Stretching zero-point energy of ClSO

Consider the 2 bonds of ClSO, leaving out all other motion: 1 is S–Cl (2.085 Å, a = 1.48 Å⁻¹); 2 is O–S (1.468 Å, a = 2.2 Å⁻¹). With Δrᵢ a bond's extension and aᵢ its Morse parameter, let xᵢ = aᵢΔrᵢ ∈ ℝ, pᵢ = −i∂/∂xᵢ and yᵢ = 1 − exp(−xᵢ). Wilson's kinetic matrix and B3LYP/def2-TZVPP force constants, rounded and without couplings under 0.4%, give symmetric matrices g and f. In cm⁻¹, H = p·gp + y·fy, with

p·gp = 2.21p₁² + 7.65p₂² − 1.2p₁p₂,
y·fy = 22900y₁² + 45900y₂² + 6000y₁y₂.

Bound its lowest eigenvalue E. All claims are about this model, not about experiment.

Bounds, including any figure marked "at least" or "at most", are rounded outwards (lower ones down, upper ones up); within lower bounds, ε and d·η/2 are rounded up, and the bonds' energies down, while the full N is shrunk slightly. The percentages below come from the printed numbers.

Uncoupled, each bond would be a Morse oscillator with energy √(gᵢᵢfᵢᵢ) − gᵢᵢ/4, in all 224.412 + 590.654 = 815.066. Since |2gᵢⱼpᵢpⱼ| ≤ ε(gᵢᵢpᵢ² + gⱼⱼpⱼ²) for ε = |gᵢⱼ|/√(gᵢᵢgⱼⱼ), and likewise for f, paying for the cross terms leaves the shares (0.854, 0.854) of the gᵢᵢ and (0.907, 0.907) of the fᵢᵢ. So E ≥ 197.51 + 519.88 = 717.39, and with one quantum in bond 1 the next level is at least 1109.6.

Completing a square with any vector field F(x) gives p·gp ≥ div F − F·g⁻¹F. Take F = N(y − η) for a matrix N with diagonal d, so that div F = Σdᵢ(1 − yᵢ), and put η = f⁻¹d/2. What remains is a quadratic form, and

E ≥ tr N − d·η/2 whenever f − Nᵀg⁻¹N ⪰ 0.

For N = diag(213.6, 578.4) that matrix has the pivots 1810, 4.21, and E ≥ 792 − 2.17. The choice N = √(gf) makes the matrix vanish. Its trace is half the sum of the harmonic frequencies 444.8, 1181.0, which before their rounding is at least 812.8783. It has d = (221.59, 591.29) and η = (0.00403, 0.00618), whose unrounded values give d·η/2 ≤ 2.2728. A rounded version that passes the test exactly is N = [221.58, −25.72; 11.33, 591.29], which gives 810.597.

From above, take the product of exp(−bᵢ(1 − mᵢ)xᵢ + bᵢyᵢ), with b = (101.8, 77.46) and means ⟨y⟩ = m = (0.0041, 0.00619). Its energy is 406.48 (kinetic) + 406.46 (variances) + 2.30 (m·fm). Ritz's method multiplies it by polynomials in y. Each distance below is to the best opposite bound, 810.61325 or 810.61338, relative to the anharmonic correction 2.2728.

method | bound | distance | time
N diagonal | ≥ 789.83 | 914% | 20 ms
N full (4 entries) | ≥ 810.6055 | 0.35% | 1 ms
degree 0 (1 function) | ≤ 815.3 | 206% | 10 ms
degree 2 (6 functions) | ≤ 810.662 | 2.1% | 10 ms
degree 4 (15 functions) | ≤ 810.61406 | 0.036% | 10 ms
degree 6 (28 functions) | ≤ 810.61338 | 0.0057% | 10 ms

Temple's inequality, with the variance 0.03794 at degree 6 and the next level's bound 1109.6, gives E ≥ 810.61325. That beats the full N. So 810.61325 ≤ E ≤ 810.61338 for ClSO, and the uncoupled value is too high by at least 4.4.

Relative to the diagonal, bonds 1 and 2 are coupled by −0.146 in g and 0.093 in f, and their y's have correlation −0.106 in the Ritz state. Ignoring it costs at most 21 from below (N diagonal) and at most 4.7 from above (a product).

Gaps and ratios use the printed bounds unless stated. Intermediate decimals and uncertified values are each rounded from full precision. The final lower bound is from Temple's inequality. The rounded N that is printed proves less.